The quantum defect of the 1s ns series around a charge 3 with an inner muon

In atomic units and in the continuum, with a fixed centre, H = p₁²/414 + p₂²/2 − 3/r₁ − 3/r₂ + 1/r₁₂. Write its levels with L = 0 and even parity as −1863/2 + εₙ, for n = 1, 2, …, and bound εₙ.

Final and intermediate bounds are rounded outwards (lower ones down, upper ones up), with their coefficients rounded in the safe direction. Gaps come from the printed bounds.

1. Projection. Let P put particle 1 in e^(−621r), at −1863/2. States orthogonal to P lie above −1863/8 − 9/2 = −1899/8 even without repulsion. As ⟨r₁²⟩ = 1/128547 ≤ 0.00279², Pr₁₂P ≤ √(r² + 0.00279²)P, with r = r₂. By Cauchy–Schwarz 1/r₁₂ ≥ P(Pr₁₂P)⁻¹P, so the εₙ lie above the s levels of V = −3/r + 1/√(r² + 0.00279²).

2. Tangents. With y = r/0.00279, the repulsion is 0.00279f(y)/r², where f = y²/√(1 + y²). Its slope y(y² + 2)/(1 + y²)^(3/2) rises until y = √2 and then stays above 1, so f lies above its tangents of slope at most 1, whose coefficients are rounded down here. Each gives a Coulomb potential with a 1/r² term, which is solved by lowering ℓ and n by some δ. The rows include the best of six tangents tried.
At y = 8/15, the line 0.836y − 0.196 gives V ≥ −2.164/r − 0.000547/r², δ = 0.5 − √(0.5² − 0.001094) ≤ 0.00110 and ε₁ ≥ −2.164²/(2·0.9989²) ≥ −2.34661.
At y = 3/4, the line 0.984y − 0.288 gives V ≥ −2.016/r − 0.000804/r², δ = 0.5 − √(0.5² − 0.001608) ≤ 0.00162 and ε₁ ≥ −2.016²/(2·0.99838²) ≥ −2.03873.
At y² = (√5 − 1)/2, the line y − 0.301 gives V ≥ −2/r − 0.000840/r², δ = 0.5 − √(0.5² − 0.00168) ≤ 0.00169 and ε₁ ≥ −2²/(2·0.99831²) ≥ −2.00678.

3. Trial states. The cloud of e^(−621r) has the potential 1/r − (621 + 1/r)e^(−1242r) < 1/r. So outer orbitals of charge 2 give εₙ ≤ −2/n², by min–max. For e^(−2r) the exponential term takes off a further (2/623)³·(621 + 623) ≥ 0.000041, so ε₁ ≤ −2 − 0.000041 ≤ −2.00004.

Result: −2.00678 ≤ ε₁ ≤ −2.00004. Relative to the fully screened binding energy, 2, the gaps are 17.3% (slope 0.836), 1.9% (slope 0.984) and 0.34% (slope 1). Higher up, with the best of these lines each time:
−0.50085 ≤ −2²/(2·1.99831²) ≤ ε₂ ≤ −1/2 = −0.5
−0.22248 ≤ −2²/(2·2.99831²) ≤ ε₃ ≤ −2/9 ≤ −0.22222
−0.080055 ≤ −2²/(2·4.99831²) ≤ ε₅ ≤ −2/25 = −0.08
−0.00500085 ≤ −2²/(2·19.99831²) ≤ ε₂₀ ≤ −1/200 = −0.005
Every member's quantum defect lies between 0 and 0.00169.